The hyperfine ground state of an organic radical with 20 nuclei

A spin 1/2, S₁, has H = Σ A S₁·I (model values, MHz) with 1 × ³¹P (I = 1/2, A = 60), 1 × ²H (I = 1, A = 30), 4 × ¹⁹F (I = 1/2, A = 24), 3 × ¹H (I = 1/2, A = 15), 2 × ¹H (I = 1/2, A = 2) and 9 × ²H (I = 1, A = −40). Bound the lowest energy E₀.

Bounds are rounded outwards (lower ones down, upper ones up), term by term in the sums for δ. Errors come from the printed bounds.

E₀ is at least the sum of the minima of H's parts, and for spins a ≤ b a dot product lies between −a(b+1) and ab. Nucleus by nucleus, E₀ ≥ −60×(1/2)×(1/2 + 1) − 30×(1/2)×(1 + 1) − 4×24×(1/2)×(1/2 + 1) − 3×15×(1/2)×(1/2 + 1) − 2×2×(1/2)×(1/2 + 1) − 9×40×(1/2)×1 = −363.75.

Call the groups' total spins S₂ to S₇. A star of bonds has no sign problem, so by Perron–Frobenius the ground state has each at its largest size, K = 1/2 for S₂, 1 for S₃, 4×1/2 = 2 for S₄, 3×1/2 = 3/2 for S₅, 2×1/2 = 1 for S₆ and 9×1 = 9 for S₇. Lieb–Mattis gives its total spin, S = |1/2 + 1 + 2 + 3/2 + 1 − 9 − 1/2| = 7/2. The collinear state gives E₀ ≤ −(1/2)×(60×1/2 + 30×1 + 24×2 + 15×3/2 + 2×1 + 40×9) = −246.25, and group by group E₀ ≥ −60×(1/2)×(1/2 + 1) − 30×(1/2)×(1 + 1) − 24×(1/2)×(2 + 1) − 15×(1/2)×(3/2 + 1) − 2×(1/2)×(1 + 1) − 40×(1/2)×9 = −311.75.

Slice the couplings into nested layers, each with one coupling to a sum of spins S(…):
  30 S₁·S₂ ≥ −30×(1/2)×(1/2 + 1) = −22.5
  6 S₁·S(2,3) ≥ −6×(1/2)×(3/2 + 1) = −7.5
  9 S₁·S(2,3,4) ≥ −9×(1/2)×(7/2 + 1) = −20.25
  13 S₁·S(2,3,4,5) ≥ −13×(1/2)×(5 + 1) = −39
  2 S₁·S(2…6) ≥ −2×(1/2)×(6 + 1) = −7
  −40 S₁·S₇ ≥ −40×(1/2)×9 = −180
So E₀ ≥ −276.25.

The negative couplings give at least −180, and the positive ones can be treated better. For spin 1/2 and A > 0 the ground state has every group up and the central spin down, mixed with single flip-flops. Its energy is −ΣAK/2 − δ, where the secular equation reads δ = Σ A²K/(2ΣAK + 2δ − A). Here 2ΣAK = 265 and A²K = 60²×1/2 = 1800, 30²×1 = 900, 24²×2 = 1152, 15²×3/2 = 337.5, 2²×1 = 4. The right side falls with δ, so upper and lower bounds alternate, starting from half the largest A:
  δ ≤ 30 gives δ ≥ 1800/265 + 900/295 + 1152/301 + 337.5/310 + 4/323 ≥ 6.79 + 3.05 + 3.82 + 1.08 + 0.01 = 14.75
  δ ≥ 14.75 gives δ ≤ 1800/234.5 + 900/264.5 + 1152/270.5 + 337.5/279.5 + 4/292.5 ≤ 7.68 + 3.41 + 4.26 + 1.21 + 0.02 = 16.58
  δ ≤ 16.58 gives δ ≥ 1800/238.16 + 900/268.16 + 1152/274.16 + 337.5/283.16 + 4/296.16 ≥ 7.557 + 3.356 + 4.201 + 1.191 + 0.013 = 16.318
  δ ≥ 16.318 gives δ ≤ 1800/237.636 + 900/267.636 + 1152/273.636 + 337.5/282.636 + 4/295.636 ≤ 7.575 + 3.363 + 4.21 + 1.195 + 0.014 = 16.357
So E₀ ≥ −180 − (265/4 + 16.357) = −262.607.

From above, couple spins of sizes a and b to c (a ⊗ b → c), step by step. In a coupled state Sᵢ acts as gᵢS(X) (projection theorem), with g = 1 at first. Joining X to Y adds the energy G times the product S(X)·S(Y), where G = Σ A gᵢgⱼ over the bonds between them:
  Align S(1,7) to 19/2: g = 1/19 for spin 1/2 and 18/19 for spin 9, inner bonds −40×4.5 = −180.
  Align S(2…6) to 6: g = 1/12 for spin 1/2, 1/6 for spin 1, 1/4 for spin 3/2 and 1/3 for spin 2.
  S(1,7) with S(2…6), 19/2 ⊗ 6 → 7/2: product (15.75 − 99.75 − 42)/2 = −63, G = 60×(1/19)×(1/12) + 30×(1/19)×(1/6) + 24×(1/19)×(1/3) + 15×(1/19)×(1/4) + 2×(1/19)×(1/6) = 265/228, energy −5565/76.
So E₀ ≤ −180 − 5565/76 = −19245/76, with S = 7/2.

Diagonalizing 719 states certifies −255.667 ≤ E₀ ≤ −255.666 MHz. Measured from the upper end, and relative to the 9.416 that it gains below the collinear state, the errors are 1148% for nuclei, 596% for groups, 219% for layers, 74% for δ and 26% for the coupled state. At total Sᶻ = 7/2, ⟨Sᶻ⟩ ≈ 0.404 for S₁, −0.386 for S₂, −0.776 for S₃, −1.554 for S₄, −1.166 for S₅, −0.778 for S₆ and 7.756 for S₇.